Three proposed lower bounds for three attracting masses, 1, 3 and 7

In the 3D continuum (ħ = 1), three particles with masses 1, 3 and 7 have
H = p₁²/2 + p₂²/6 + p₃²/14 − 1/r₁₂ − 2/r₁₃ − 2/r₂₃.
E is the bottom of the spectrum at zero total momentum.
Test these claims.
(a) Pair 23 has at least −4.2, and particle 1, with reduced mass 10/11, is bound best when the pair is one point, so E ≥ −4.2 − (10/11)·3²/2.
(b) Replace each −g/r by its tangent in r², −3g/(2d) + gr²/(2d³), with g/d³ = 0.5mᵢmⱼ. All six modes then have frequency √5.5, so E ≥ 3√5.5 − 1.5·(1.5^(1/3) + 14^(1/3) + 42^(1/3)).
(c) With reduced masses 3/4, 7/8 and 2.1, no pair can lie below its own ground state, so E ≥ −3/8 − 7/4 − 4.2.

Final and intermediate bounds are rounded outwards (lower ones down, upper ones up) unless marked otherwise, with their coefficients rounded in the safe direction. Gaps come from the printed bounds.

1. A trial state. Any state's mean energy bounds E from above. Put r₁₂ = x + y, r₁₃ = x + z, r₂₃ = y + z, with volume r₁₂r₁₃r₂₃ dx dy dz. For the weight exp(−αx − βy − γz), let Π = αβγ. In units of 1/Π³, the overlap (the integral of 1) is 2(α + β + γ)(αβ + αγ + βγ) − 4Π, and the integral of 1/r₁₂ is 2α²β² + (α + β + γ)Π. By parts, ψ = e^(−F) has ⟨p²⟩ = ⟨∇²F⟩/2. Take ψ = exp(−r₁₂/2 − r₁₃ − 5r₂₃/2).
ψ² has (α, β, γ) = (3, 6, 7), Π = 126 and overlap 2·16·81 − 4·126 = 2088. 1/r₁₂ gives 2·18² + 2016 = 2664, 1/r₁₃ gives 2·21² + 2016 = 2898 and 1/r₂₃ gives 2·42² + 2016 = 5544.
Then p₁² gives (1/2)·2664 + 2898 = 4230, p₂² gives (1/2)·2664 + (5/2)·5544 = 15192 and p₃² gives 2898 + (5/2)·5544 = 16758. The kinetic energy is (1/2)·4230 + (1/6)·15192 + (1/14)·16758 = 5844 and the net attraction is 2664 + 2·2898 + 2·5544 = 19548.
Multiplying the exponents by λ gives ⟨H⟩ ≤ 2.7989λ² − 9.3620λ. At λ ≈ 1.672, E ≤ −9.3620²/(4·2.7989) ≤ −7.828.

2. A bound that holds. Each of these momenta is conjugate to its pair's separation, and is squared using p₁ + p₂ + p₃ = 0:
k₁₂ = 0.8p₁ − p₂/5, k₁₂² = 0.8p₁² + p₂²/5 − 0.16p₃²
k₁₃ = 0.9p₁ − p₃/10, k₁₃² = 0.9p₁² − 0.09p₂² + p₃²/10
k₂₃ = 0.7p₂ − 0.3p₃, k₂₃² = −0.21p₁² + 0.7p₂² + 0.3p₃²
The kinetic energy is at least 0.228k₁₂² + 0.405k₁₃² + 0.224k₂₃², term by term:
p₁²: 0.8·0.228 + 0.9·0.405 − 0.21·0.224 ≤ 1/2
p₂²: 0.2·0.228 − 0.09·0.405 + 0.7·0.224 ≤ 1/6
p₃²: −0.16·0.228 + 0.1·0.405 + 0.3·0.224 ≤ 1/14
As ak² − g/r ≥ −g²/(4a), E ≥ −(1/0.228 + 4/0.405 + 4/0.224)/4 ≥ −8.030.

3. The claims.
(a) comes to −8.291 (rounded down), and is sound. In Jacobi coordinates the kinetic energy has no cross term, and at fixed r₂₃ the outer part can be shared as 1 : 2 between two atoms.
(b) comes to −3.511 (rounded down), and is false: the trial state lies at least 4.317 below it. −1/r is concave in r², so its tangents lie above it, and the number is an upper bound.
(c) comes to −6.325, and is false: the trial state lies at least 1.503 below it. At zero total momentum the pairs' kinetic energies add up to the total only with the weights (mᵢ + mⱼ)/11, which are 4/11, 8/11 and 10/11.

Result: −8.030 ≤ E ≤ −7.828. Relative to the trial state's total binding, 7.828, the gaps are 2.6% (shared kinetic energy) and 5.9% (claim (a)).